Raising a 2-RDM bound without knowing the answer: 7 electrons in 7 orbitals of the radical [BH2][GeH][F]

The radical BFGeH₃ (SMILES [BH2][GeH][F]). It lies in the xy plane. Bond lengths in Å: B–Ge 1.93; B–H4 1.17; Ge–H6 1.56. We keep 7 electrons in 7 atom-centred combinations of ROHF/def2-SVP orbitals of the doublet, and freeze the other 42. They are 1 = p(F), 2 = sp(B→H4), 3 = s(H4), 4 = sp(Ge→H6), 5 = s(H6), 6 = pz(B), 7 = pz(Ge).

H = Σ h_pq E_pq + ½ Σ (pq|rs)(E_pq E_rs − δ_qr E_ps), where E_pq = a_p†a_q + b_p†b_q, and a and b annihilate up and down electrons. Our bounds are for this finite model, defined by these rounded integrals, with h_pq = h_qp, (pq|rs) = (qp|rs) = (rs|pq) and all others zero. Repulsion integrals under 2 were replaced by their mean field. All energies are in millihartree.
h11 = −2478, h22 = −1729, h33 = −1678, h44 = −1925, h55 = −1831, h66 = −1641, h77 = −1755, h12 = −3, h13 = −1, h14 = −49, h15 = 2, h23 = −406, h24 = 55, h25 = −18, h34 = 2, h45 = −291, h67 = −51
(11|11) = 878, (11|22) = 167, (11|33) = 160, (11|44) = 274, (11|55) = 217, (11|66) = 164, (11|77) = 260, (22|22) = 642, (22|33) = 469, (22|44) = 202, (22|55) = 152, (22|66) = 484, (22|77) = 226, (33|33) = 842, (33|44) = 164, (33|55) = 127, (33|66) = 340, (33|77) = 182, (44|44) = 487, (44|55) = 396, (44|66) = 208, (44|77) = 354, (55|55) = 785, (55|66) = 157, (55|77) = 265, (66|66) = 475, (66|77) = 237, (77|77) = 361
(14|14) = 3, (17|17) = 2, (23|23) = 13, (24|24) = 2, (26|26) = 57, (27|27) = 2, (36|36) = 4, (45|45) = 12, (46|46) = 3, (47|47) = 41, (57|57) = 2, (67|67) = 6
(11|12) = −2, (11|14) = −8, (11|15) = 15, (11|24) = 2, (11|34) = 4, (11|45) = −12, (11|67) = −6, (22|12) = 2, (22|14) = −2, (22|15) = −2, (22|23) = 8, (22|24) = −7, (22|25) = −7, (22|34) = −2, (22|35) = −3, (22|45) = −5, (22|67) = −16, (33|12) = 2, (33|13) = −2, (33|15) = −2, (33|23) = 15, (33|24) = −8, (33|25) = −4, (33|34) = −2, (33|35) = −5, (33|45) = −6, (33|67) = −7, (44|14) = −4, (44|23) = −3, (44|24) = 12, (44|34) = 4, (44|45) = 18, (44|67) = −8, (55|14) = −4, (55|15) = 6, (55|23) = −2, (55|24) = 13, (55|25) = −6, (55|34) = 4, (55|45) = 6, (55|67) = −7, (66|14) = −3, (66|15) = −2, (66|23) = −8, (66|24) = −6, (66|25) = −4, (66|34) = −2, (66|35) = −2, (66|45) = −4, (66|67) = −8, (77|14) = −3, (77|23) = −3, (77|24) = 3
(16|26) = 2, (17|47) = −2, (24|45) = 2, (26|27) = −6, (26|46) = −6, (46|47) = −6, (47|57) = 2

We want a good lower bound on the energy E of the lowest doublet, and will compare with a trial state only at the end. The variational 2-RDM (two-electron reduced density matrix) lower bound, or bootstrap, is a semidefinite program. Its unknowns are the one- and two-body moments (expectation values), and it minimizes ⟨H⟩ under conditions that the true state meets. The moments that it finds, the minimizer, need not be those of any state. They can be taken real, and averaged over spin rotations and the changes of orbitals' signs that leave H unchanged. For an open shell, averaging over rotations makes the program smaller but the bound weaker. We start with the sum rules ⟨N⟩ = 7, ⟨E_pq N⟩ = 7⟨E_pq⟩ and ⟨S²⟩ = ¾, and with ⟨O†O⟩ ≥ 0 for every O that removes two electrons (the P condition), adds two (Q) or moves one (G). At each step we try further conditions, going on to larger ones, up to a limit, if none gains much. We shortlist them by their results, and from that list keep the cheapest that gains at least half as much as the best.

For orbital 1, say, α1 = a1†a1, β1 = b1†b1, α1′ = 1 − α1, n1 = E11, m1 = 2 − n1, q1 = n1 − 1, S1 is its spin, and s1 projects on single occupation. Numbers are computed in floating point unless they are called proved. Proved bounds are rounded outwards. Unproved energies and gains can be off by 1 in their last digit, as we round them so that they add up. Working uses the printed numbers, an expectation value given without working uses the unrounded moments, and a 0 may be a small number rounded.

Step 1. P, Q and G give −9604.107. We show a few of the moments, rounded, in units of 10⁻⁴.
moment | meaning | minimizer
n6 | electrons in pz(B) | 3627
q7 | excess electrons in pz(Ge) | −3601
q5 | excess electrons in s(H6) | 541
q2q3 | excess electrons in sp(B→H4) times excess electrons in s(H4) | −4086
q4q5 | excess electrons in sp(Ge→H6) times excess electrons in s(H6) | −3926
n6q7 | electrons in pz(B) times excess electrons in pz(Ge) | −3614
S4·S5 | spin correlation of sp(Ge→H6) and s(H6) | −4335
S2·S3 | spin correlation of sp(B→H4) and s(H4) | −4305
S4·S7 | spin correlation of sp(Ge→H6) and pz(Ge) | 263
E32 | an electron from sp(B→H4) to s(H4) | 9753
E54 | an electron from sp(Ge→H6) to s(H6) | 9642
E67 | an electron from pz(Ge) to pz(B) | 4742

Erdahl's T1 condition is ⟨O†O + OO†⟩ ≥ 0 for any sum O of products of three annihilators. The three-body terms cancel. T2 is like T1, but for products of a creator followed by two annihilators. The negative eigenvalues of the whole T1 matrix, over spin orbitals, add up to −955 in those units, with most weight on products of the orbitals 457 (10%), 456 (7%), 236 (6%) and 345 (5%). Those of T2 add up to −4908, led by 4†45 (2%), 7†45 (2%), 6†23 (2%) and 5†45 (2%).

To find the numbered tests, we scan thousands of simple inequalities at the minimizer, and pick a few that it breaks, favouring short ones with a large estimated gain.

(1) This tests the amplitude for moving an electron from sp(Ge→H6) to s(H6) with the T2 operators u = b4†a4a5, v = b5†a4a5 and w = b7†a5a7, writing (u,v) for ⟨u†v + vu†⟩.
(u,u) = ⟨α4β4′α5 + α4′β4α5′⟩ = ⟨½ s4 + ⅔ S4·S5⟩ = ½(5909) + ⅔(−4335) = 64.5
(v,v) = ⟨α4α5β5′ + α4′α5′β5⟩ = ⟨½ s5 + ⅔ S4·S5⟩ = ½(5949) + ⅔(−4335) = 84.5
(w,w) = ⟨α5α7β7′ + α5′α7′β7⟩ = ⟨½ s7 + ⅔ S5·S7⟩ = ½(6388) + ⅔(−246) = 3030
(u,v) = ⟨b5†b4 − b5†b4α4 − b5†b4α5⟩ = ⟨−½ E54n5 + ½ E54m4⟩ = −½(5151) + ½(5006) = −72.5
(u,w) = ⟨a4†b7†b4a7⟩ = ⟨−⅔ S4·S7⟩ = −⅔(263) ≈ −175
(v,w) = ⟨a7†b5†b7a4⟩ = ⟨⅙ E54 + ⅙ E54q7 + ⅓ E74E57⟩ = ⅙(9642) + ⅙(−3470) + ⅓(−3108) ≈ −7.3
For O = 18u + 15v + w, (O,O) = 324(64.5) + 225(84.5) + 3030 + 540(−72.5) + 36(−175) + 30(−7.3) = −2728.5, which is impossible.

T2′ extends T2 by letting each of its two squares add its own single annihilators, on any of the same orbitals, to O. Braces limit O to some orbitals. Three sets in braces give the orbitals for each of O's three factors. Doublet or quartet limits O to that spin. We can ask that a few orbitals have a positive reduced density matrix, with only the electron numbers and spins that the other orbitals can complete. Its higher moments are new unknowns, shared with any other condition on those orbitals.
A condition's cost is its number of Lagrange multipliers: one for an equation or inequality, and r(r + 1)/2 for each spin block with r rows, which makes 3724 for P, Q and G. Its least eigenvalue is that of its matrix at the current minimizer, in the moments' units, with a row for each distinct product of operators. Its gain is the rise in the bound when we add it and solve again. A density matrix has a row for each allowed state. Higher moments are chosen to make the least eigenvalue as large as possible, even where kept conditions share them.
To search for good orbitals for a type of condition, we estimate the gains of many choices, solve with up to three of the most promising, and list the best. Other candidates may just take the orbitals of a numbered test. In all we solve with 15 conditions, and list 7.
condition | cost | least eigenvalue | gain
quartet T1 on {2,4,5,6,7} | 55 | −13 | 0.116
density matrix of {4,5,7} | 105 | −2.5 | 0.377
(1) for every choice of orbitals | 210 | – | 0.084
density matrices of {2,3,5}, {2,3,6} and {4,5,7} | 315 | −2.5 | 0.777
T2′ on {4,5}†{7}{2,3,4,5} | 387 | −29 | 0.210
T2 on {4,5,7} | 423 | −27 | 0.200
T1 on {4,5}{2,5,7}{1,2,4,7} | 480 | −29 | 0.878
We keep the density matrices of {2,3,5}, {2,3,6} and {4,5,7}, and the bound rises to −9603.330.

Step 2. From here on we mostly pick moments that have changed a lot, or that a test below depends on.
moment | meaning | last minimizer | minimizer
S2·S6 | spin correlation of sp(B→H4) and pz(B) | 155 | 97
S3·S6 | spin correlation of s(H4) and pz(B) | −166 | −102
S4·S7 | spin correlation of sp(Ge→H6) and pz(Ge) | 263 | 194
E42 | an electron from sp(B→H4) to sp(Ge→H6) | −1011 | −1067
E54 | an electron from sp(Ge→H6) to s(H6) | 9642 | 9648

The negative eigenvalues of T1 add up to −976, led by 456 (9%), 457 (8%), 236 (7%) and 245 (5%). Those of T2 add up to −5163, led by 4†25 (2%), 2†45 (2%), 5†34 (2%) and 3†45 (2%).

We solve with 11 conditions, and list 6.
condition | cost | least eigenvalue | gain
density matrices of {2,3,4}, {2,4,5}, {4,6,7} and {5,6,7} | 420 | −0.93 | 0.534
T1 on {4,5}{2,5,7}{1,2,4,7} | 480 | −19 | 0.614
quartet T1 | 630 | −20 | 0.309
density matrix of {2,3,4,6} | 943 | −0.68 | 1.430
T2′ on {2,3,4,6}†{2,6}{2,5,6} | 981 | −13 | 0.410
T1 on {6,7}{2,3,4,7}{2,3,4,5,7} | 1082 | −30 | 0.755
We keep the density matrix of {2,3,4,6}, and the bound rises to −9601.900.

Step 3.
moment | meaning | last minimizer | minimizer
q3n6 | excess electrons in s(H4) times electrons in pz(B) | −75 | −10
S2·S7 | spin correlation of sp(B→H4) and pz(Ge) | 25 | −5
S6·S7 | spin correlation of pz(B) and pz(Ge) | −28 | −8
E32 | an electron from sp(B→H4) to s(H4) | 9752 | 9767
E54 | an electron from sp(Ge→H6) to s(H6) | 9648 | 9661

The negative eigenvalues of T1 add up to −270, led by 457 (14%), 345 (6%), 456 (5%) and 677 (5%). Those of T2 add up to −1302, led by 7†45 (5%), 6†45 (3%), 5†45 (3%) and 4†47 (3%).

A triangle inequality says that the probabilities of an occupation pattern on three spin orbitals and of its opposite have a nonnegative sum.
We solve with 24 conditions, and list 12. From a long list like this one we also drop some at random, but never the best of all.
condition | cost | least eigenvalue | gain
density matrix of {2,4,5} | 105 | −0.46 | 0.086
density matrices of {1,2,3}, {2,3,7} and {2,4,5} | 315 | −0.46 | 0.088
quartet T1 | 630 | −7.7 | 0.031
all triangle inequalities | 728 | 3.1 | 0.000
T1 on {6,7}{2,3,4,7}{2,3,4,5,7} | 1082 | −6.6 | 0.082
T2′ on {2,4,5,6,7}†{6,7}{2,6,7} | 1395 | −11 | 0.024
T1 on {4,6,7}{4,5,6,7}{1,2,5,6,7} | 1411 | −27 | 0.309
T1 on {1,2,4,5,6,7} | 2695 | −27 | 0.401
T2′ on {1,2,4,5} | 2928 | −8.5 | 0.077
T2 on {2,3,4,5,7}†{2,6,7}{3,6,7} | 2950 | −11 | 0.026
all of T1 | 6958 | −30 | 0.634
T2′ on {4,5,6}†{1,3,4,5,6,7}{1,3,4,5,6,7} | 8295 | −14 | 0.221
We keep T1 on {1,2,4,5,6,7}, and the bound rises to −9601.499.

Step 4.
moment | meaning | last minimizer | minimizer
S2·S7 | spin correlation of sp(B→H4) and pz(Ge) | −5 | 15
S4·S6 | spin correlation of sp(Ge→H6) and pz(B) | 11 | −24
S5·S6 | spin correlation of s(H6) and pz(B) | −3 | 21
E32 | an electron from sp(B→H4) to s(H4) | 9767 | 9769
E54 | an electron from sp(Ge→H6) to s(H6) | 9661 | 9666

The negative eigenvalues of T1 add up to −148, led by 237 (15%), 457 (8%), 236 (5%) and 345 (5%). Those of T2 add up to −818, led by 7†45 (3%), 7†23 (3%), 4†45 (3%) and 6†23 (3%).

We solve with 7 conditions, and list 6.
condition | cost | least eigenvalue | gain
quartet T1 | 630 | −2.1 | 0.002
density matrix of {2,3,6,7} | 943 | −0.29 | 0.152
density matrices of {2,3,4,7} and {2,3,6,7} | 1886 | −0.30 | 0.217
all of T1 | 6958 | −16 | 0.233
quartet T2 on {1,3,4,5,6,7}†{1,3,4,5,6,7}{2,3,4,5,6,7} | 8001 | −5.5 | 0.131
T2′ on {1,2,5,6,7}†{2,3,4,7}{2,3,4,6,7} | 10320 | −10 | 0.202
We keep the density matrix of {2,3,6,7}, and the bound rises to −9601.347.

We stop here, as the conditions' gains have become small next to their total so far.

How much is still missing? The bound has risen by 2.760, while the sum of T2's negative eigenvalues, in units of 10⁻⁴, has gone from −4908 to −629. But that sum can't see what T2 itself misses, so a small one doesn't mean a small gap. To know, we need an upper bound.
A configuration lists the number of electrons in each orbital. The upper bound comes from a trial state, here the lowest doublet eigenvector, at −9600.821. Its main configurations, with their weights rounded down, are 2111101 21.7%, 2111110 11.7%, 2201101 8.6%, 2110201 8.3%, 2021101 7.0%, 2112001 6.5%. So the gap was 3.286 and is now 0.526, with 84% of it closed.

These four additions cost 4896. Leaving out each addition in turn would lose 0.070, 0.632, 0.382 and 0.152. For comparison, P, Q and G would leave 1.040 with all of T1 at a cost of 6958, or 0.049 with all of T2′ at a cost of 74781.

For the member of the multiplet with Sz = S, which S₊ annihilates, instead of the average over rotations, P, Q and G alone would cost 10675 and leave an energy gap of 1.461.

For the conditions that we kept, the Lagrange multipliers write H as a constant plus terms with nonnegative expectation values (a sum-of-squares certificate, too long to print). Rounding them and the trial state, checking in exact arithmetic and rounding the result outwards proves −9601.348 ≤ E ≤ −9600.820.
Evaluating the certificate in the trial state shows where the remaining gap is, rounded so as to add up: 0.024 in P, 0.007 in Q, 0.100 in G, 0.053 in the density matrices of {2,3,5}, {2,3,6} and {4,5,7}, 0.061 in the density matrix of {2,3,4,6}, 0.204 in T1 on {1,2,4,5,6,7} and 0.077 in the density matrix of {2,3,6,7}.